LiBe⁶⁺ at a bond length of 0.6: a lower bound from the local energy of a combination of Slater functions

An electron moves around these fixed nuclei, with positions (x, y, z) in bohr:
  1: charge 4 at (0, 0, −0.178)
  2: charge 3 at (0, 0, 0.422)
E is the ground-state energy. In atomic units, without the constant repulsion between the nuclei, H = −∇²/2 + V, where V is the sum over the nuclei of −(charge)/(distance from the nucleus). Write Δ for ∇².
A variational calculation with many Gaussians gives E ≈ −13.568 (computed). The task is to prove a lower bound without a basis set.

Terms that are alike share a coefficient, and are written as sums:
  Σ is over all the nuclei
  Σ_A is over nucleus 1
  Σ_B is over nucleus 2
  Σ_K is over the pair (1, 2), 0.60 apart
Inside a sum, a is the electron's distance from the first nucleus and b from the second. So |∇a| = 1 and Δa = 2/a, and c = ∇a·∇b is the cosine of the angle between the directions to the two nuclei. Also r² = x² + y² + z².

For a positive function P, which may have cusps but no kink across a surface, the local energy of φ = P is
  W = Hφ/φ = V − ΔP/(2P).
For any state ψ, integration by parts gives ⟨ψ|H − W|ψ⟩ = ∫|∇ψ − ψ∇φ/φ|²/2 ≥ 0, so E ≥ inf W (Barta's inequality). If P is a linear combination of fixed functions, W ≥ a given bound is one linear constraint on the coefficients for each point, so the best bound comes from linear programs, and needs no integrals. Only a few constraints are active. Adding a multiple of f to P changes W at the rate ((V − W)f − Δf/2)/P. The sum of these rates, weighted by the active constraints' Lagrange multipliers, is the rate at which the best bound starts to change, so it gives the coefficient's sign. The exception is an f that outgrows P far away, as a negative coefficient would then make P negative. Limits are for ε → 0⁺. Where W diverges, the constraint is that its leading coefficient is not negative, and the rates are those of that coefficient. The rates use the printed coefficients. Multipliers and optimized values are only computed. The multipliers add up to 1, apart from those where W diverges, and negligible ones are left out. “Proved” means that P > 0 and W ≥ the bound were verified for all configurations by interval arithmetic on boxes, with 1/r as a coordinate far away, and with each pole bounded through its coefficient. Proved bounds are rounded down, and the gaps and their percentages come from the bounds and E as printed.

Far away, W tends to −k²/2 if P falls off as exp(−kr), so the bound can only approach E if k ≤ √(−2E) ≈ 5.21. Start with equal orbitals on all the nuclei, P = Σ(exp(−4.7a)). At a nucleus, W has a pole with coefficient 4.7/P minus the charge. For one nucleus of each kind:
  nucleus 1: P ≈ 1.060, coefficient 0.434
  nucleus 2: P ≈ 1.060, coefficient 1.434
No pole is negative, and E ≥ −19 is proved, which leaves a gap of 5.4 to the computed E. W is lowest at (0, 0, 0.09), 0.27 from nucleus 1, which is constraint (1).

Each new term comes from a scan of simple ones, with exponents and constants sized from the variational calculation. Every candidate in turn is added, with all the coefficients roughly optimized, and is set aside if that fails or makes them very large. One of the rest is picked by how close its bound comes to the computed E, with a penalty for a long formula. The other candidates shown are sampled afterwards, favouring those that gain, but leaving out any that beat it or nearly tie. Pairs of the candidates shown are tried too, though some may be skipped. A pair is kept only if it looks clearly better than those tried that include the term picked and have no tiny coefficient. The search also tries dropping a term that it added earlier. These tries are reported only when they are adopted.

Round 1. About 55 candidates are tried for a term βf, including these:
  f = Σ_B(exp(−4.7a)/(1 + a)), Δf = Σ_B((−9.4/(a(1 + a)) + 22.09/(1 + a) − 2/(a(1 + a)²) + 9.4/(1 + a)² + 2/(1 + a)³) exp(−4.7a)).
  f = Σ_K(exp(−3a − 3b)), Δf = Σ_K((−6/a − 6/b + 18 + 18c) exp(−3a − 3b)).
  f = Σ_K(exp(−2.35a − 2.35b)/(a + b)), Δf = Σ_K((−4.7/(a(a + b)) − 4.7/(b(a + b)) + 11.045(1 + c)/(a + b) − 2/(a(a + b)²) − 2/(b(a + b)²) + 9.4(1 + c)/(a + b)² + 4(1 + c)/(a + b)³) exp(−2.35a − 2.35b)).
  f = Σ_B(a² exp(−6a)), Δf = Σ_B((6 − 36a + 36a²) exp(−6a)).
  f = Σ_A(exp(−4.7a)/(0.3 + a)), Δf = Σ_A((−9.4/(a(0.3 + a)) + 22.09/(0.3 + a) − 2/(a(0.3 + a)²) + 9.4/(0.3 + a)² + 2/(0.3 + a)³) exp(−4.7a)).
  f = Σ_K(exp(−4.7a − 2.35b)), Δf = Σ_K((−9.4/a − 4.7/b + 5.5225(5 + 4c)) exp(−4.7a − 2.35b)).
  f = Σ_B(a² exp(−4.7a)), Δf = Σ_B((6 − 28.2a + 22.09a²) exp(−4.7a)). It outgrows P far away, so β ≥ 0.
With all the coefficients optimized again:
  f | rate at (1) | best β | bound
  Σ_B(exp(−4.7a)/(1 + a)) | −1.2 | −0.56 | −18.3
  Σ_K(exp(−3a − 3b)) | 5.1 | 2.3 | −15.1
  Σ_K(exp(−2.35a − 2.35b)/(a + b)) | 18 | 0.69 | −16.0
  Σ_B(a² exp(−6a)) | 0.12 | 6.2 | −18.5
  Σ_A(exp(−4.7a)/(0.3 + a)) | −3.4 | −0.034 | −18.8
  Σ_K(exp(−4.7a − 2.35b)) | 4.4 | 1.6 | −15.9
  Σ_B(a² exp(−4.7a)) | −0.040 | no gain (meaning under about 1% of what is left to gain)
Keep Σ_K(exp(−3a − 3b)), so that P = Σ(exp(−4.7a)) + β Σ_K(exp(−3a − 3b)).
With β = 2, E ≥ −15.12 is proved, which leaves a gap of 1.6.
At the optimum, the active constraint is:
  (1) (0.43, 0, −0.05), 0.45 from nucleus 1: multiplier 1

Round 2. About 55 candidates are tried for a term γf, including these:
  f = z exp(−4.7√(0.1 + r²))/(0.1 + r²), Δf = (−23.5z/((0.1 + r²)√(0.1 + r²)) − 10z/(0.1 + r²)² + 22.09r²z/(0.1 + r²)² + 23.5r²z/((0.1 + r²)²√(0.1 + r²)) + 8r²z/(0.1 + r²)³) exp(−4.7√(0.1 + r²)).
  f = Σ_A(a exp(−6a)), Δf = Σ_A((2/a − 24 + 36a) exp(−6a)).
  f = z² exp(−4.7√(0.3 + r²))/(0.3 + r²), Δf = (2/(0.3 + r²) − 32.9z²/((0.3 + r²)√(0.3 + r²)) − 14z²/(0.3 + r²)² + 22.09r²z²/(0.3 + r²)² + 23.5r²z²/((0.3 + r²)²√(0.3 + r²)) + 8r²z²/(0.3 + r²)³) exp(−4.7√(0.3 + r²)).
  f = Σ_A(exp(−4.7a)), Δf = Σ_A((22.09 − 9.4/a) exp(−4.7a)).
  f = Σ_K(a exp(−4.7b)), Δf = Σ_K((2/a − 9.4a/b + 22.09a − 9.4c) exp(−4.7b)). It outgrows P far away, so γ ≥ 0.
  f = Σ_K(exp(−4.7b)/(0.3 + a)), Δf = Σ_K((−9.4/(b(0.3 + a)) + 22.09/(0.3 + a) − 2/(a(0.3 + a)²) + 9.4c/(0.3 + a)² + 2/(0.3 + a)³) exp(−4.7b)).
With all the coefficients optimized again:
  f | rate at (1) | best γ | bound
  z exp(−4.7√(0.1 + r²))/(0.1 + r²) | −0.58 | no gain
  Σ_A(a exp(−6a)) | 0.65 | 0.15 | −15.04
  z² exp(−4.7√(0.3 + r²))/(0.3 + r²) | −0.29 | −1.3 | −14.83
  Σ_A(exp(−4.7a)) | 0.45 | 1.0 | −14.98
  Σ_K(a exp(−4.7b)) | −0.23 | no gain
  Σ_K(exp(−4.7b)/(0.3 + a)) | −1.0 | −0.69 | −14.41
Keep Σ_K(exp(−4.7b)/(0.3 + a)), so that P = Σ(exp(−4.7a)) + β Σ_K(exp(−3a − 3b)) + γ Σ_K(exp(−4.7b)/(0.3 + a)).
With γ = −0.7 and β = 2.6, E ≥ −14.43 is proved, which leaves a gap of 0.86.

Round 3. So far k = 4.7. Try other values in P = Σ(exp(−ka)) + β Σ_K(exp(−3a − 3b)) + γ Σ_K(exp(−kb)/(0.3 + a)), optimizing the coefficients for each:
  k = 3.7: −41.98
  k = 4.1: −23.91
  k = 4.5: −14.48
  k = 4.7: −14.41
  k = 4.8: −14.59
  k = 5.2: −15.52
So k stays at 4.7.

Round 4. About 55 candidates are tried for a term δf, including these:
  f = exp(−4.7√(0.3 + r²)), Δf = (22.09r²/(0.3 + r²) + 4.7r²/((0.3 + r²)√(0.3 + r²)) − 14.1/√(0.3 + r²)) exp(−4.7√(0.3 + r²)).
  f = Σ_A(a² exp(−6a)), Δf = Σ_A((6 − 36a + 36a²) exp(−6a)).
  f = Σ_K((a + b) exp(−2.35a − 2.35b)), Δf = Σ_K((2/a − 4.7(a + b)/a + 2/b − 4.7(a + b)/b − 9.4(1 + c) + 11.045(1 + c)(a + b)) exp(−2.35a − 2.35b)). It outgrows P far away, so δ ≥ 0.
  f = Σ_B(a³ exp(−4.7a)), Δf = Σ_B((12a − 37.6a² + 22.09a³) exp(−4.7a)). It outgrows P far away, so δ ≥ 0.
With all the coefficients optimized again:
  f | best δ | bound
  exp(−4.7√(0.3 + r²)) | 0.56 | −13.98
  Σ_A(a² exp(−6a)) | 0.83 | −14.08
  Σ_K((a + b) exp(−2.35a − 2.35b)) | 0.27 | −14.07
  Σ_B(a³ exp(−4.7a)) | 1.0 | −14.17
Keep exp(−4.7√(0.3 + r²)), so that P = Σ(exp(−4.7a)) + β Σ_K(exp(−3a − 3b)) + γ Σ_K(exp(−4.7b)/(0.3 + a)) + δ exp(−4.7√(0.3 + r²)).
With δ = 0.6, γ = −0.58 and β = 2.23, E ≥ −14 is proved, which leaves a gap of 0.43.
At the optimum, the active constraints are:
  (1) (0.249, 0, −0.204), 0.25 from nucleus 1: multiplier 0.88
  (2) (0, 0, 0.26), 0.16 from nucleus 2: multiplier 0.12

Round 5. About 55 candidates are tried for a term ηf, including these:
  f = Σ_A(a² exp(−15a)), Δf = Σ_A((6 − 90a + 225a²) exp(−15a)).
  f = Σ_K((b² − a²) exp(−6b)), Δf = Σ_K((12a²/b − 36b − 36a² + 24ac + 36b²) exp(−6b)).
  f = z² exp(−6√(0.1 + r²)), Δf = (2 + 36r²z²/(0.1 + r²) + 6r²z²/((0.1 + r²)√(0.1 + r²)) − 42z²/√(0.1 + r²)) exp(−6√(0.1 + r²)).
  f = Σ_B(exp(−15a)), Δf = Σ_B((225 − 30/a) exp(−15a)).
  f = Σ_A(exp(−4.7a)/(0.3 + a)).
With all the coefficients optimized again:
  f | rates at (1), (2) | weighted sum | best η | bound
  Σ_A(a² exp(−15a)) | 0.040, −0.017 | 0.033 | 0.24 | −13.98
  Σ_K((b² − a²) exp(−6b)) | 0.023, 3.8 | 0.48 | 0.29 | −13.85
  z² exp(−6√(0.1 + r²)) | 0.021, 0.12 | 0.033 | 0.23 | −13.98
  Σ_B(exp(−15a)) | −0.0083, −4.7 | −0.57 | −0.028 | −13.97
  Σ_A(exp(−4.7a)/(0.3 + a)) | −3.9, −5.2 | −4.1 | −0.0014 | −13.98
Keep Σ_K((b² − a²) exp(−6b)), so that P = Σ(exp(−4.7a)) + β Σ_K(exp(−3a − 3b)) + γ Σ_K(exp(−4.7b)/(0.3 + a)) + δ exp(−4.7√(0.3 + r²)) + η Σ_K((b² − a²) exp(−6b)).
With η = 0.3, δ = 0.58, γ = −0.596 and β = 1.97, E ≥ −13.86 is proved, which leaves a gap of 0.29.
At the optimum, the active constraints are:
  (1) (0.242, 0, −0.155), 0.24 from nucleus 1: multiplier 0.915
  (2) (0, 0, 0.27), 0.15 from nucleus 2: multiplier 0.08
  (3) (0, 0, 0.44), 0.018 from nucleus 2: multiplier 0.005

Round 6. About 55 candidates are tried for a term ζf, including these:
  f = Σ_B(a exp(−6a)), Δf = Σ_B((2/a − 24 + 36a) exp(−6a)).
  f = Σ_K(a exp(−4.7b)). It outgrows P far away, so ζ ≥ 0.
  f = Σ_B(exp(−6a)), Δf = Σ_B((36 − 12/a) exp(−6a)).
  f = Σ_K(exp(−3.76a − 0.94b)), Δf = Σ_K((−7.52/a − 1.88/b + 0.8836(17 + 8c)) exp(−3.76a − 0.94b)).
  f = Σ_K(ab exp(−3a − 3b)), Δf = Σ_K((2a/b + 2b/a − 6a(2 + c) − 6b(2 + c) + 2c + 18ab(1 + c)) exp(−3a − 3b)).
  f = exp(−4.7√(0.1 + r²)), Δf = (22.09r²/(0.1 + r²) + 4.7r²/((0.1 + r²)√(0.1 + r²)) − 14.1/√(0.1 + r²)) exp(−4.7√(0.1 + r²)).
With all the coefficients optimized again:
  f | rates at (1), (2), (3) | weighted sum | best ζ | bound
  Σ_B(a exp(−6a)) | −0.26, 0.31, −71 | −0.57 | −0.28 | −13.809
  Σ_K(a exp(−4.7b)) | −0.58, −4.1, 92 | −0.40 | no gain
  Σ_B(exp(−6a)) | −0.75, 4.8, 240 | 0.90 | 0.12 | −13.821
  Σ_K(exp(−3.76a − 0.94b)) | 0.46, −1.2, −18 | 0.23 | 0.53 | −13.768
  Σ_K(ab exp(−3a − 3b)) | −0.026, −0.44, −8.0 | −0.099 | −1.2 | −13.772
  exp(−4.7√(0.1 + r²)) | 0.44, −1.3, −21 | 0.19 | 0.074 | −13.838
Keep Σ_K(exp(−3.76a − 0.94b)), so that P = Σ(exp(−4.7a)) + β Σ_K(exp(−3a − 3b)) + γ Σ_K(exp(−4.7b)/(0.3 + a)) + δ exp(−4.7√(0.3 + r²)) + η Σ_K((b² − a²) exp(−6b)) + ζ Σ_K(exp(−3.76a − 0.94b)).
With ζ = 0.5, η = 0.32, δ = 0.44, γ = −0.505 and β = 1.75, E ≥ −13.78 is proved, which leaves a gap of 0.21.

In all, P = Σ(exp(−4.7a)) + 1.75 Σ_K(exp(−3a − 3b)) − 0.505 Σ_K(exp(−4.7b)/(0.3 + a)) + 0.44 exp(−4.7√(0.3 + r²)) + 0.32 Σ_K((b² − a²) exp(−6b)) + 0.5 Σ_K(exp(−3.76a − 0.94b))
gives E ≥ −13.78. The gap is 1.6% of the binding energy, −E.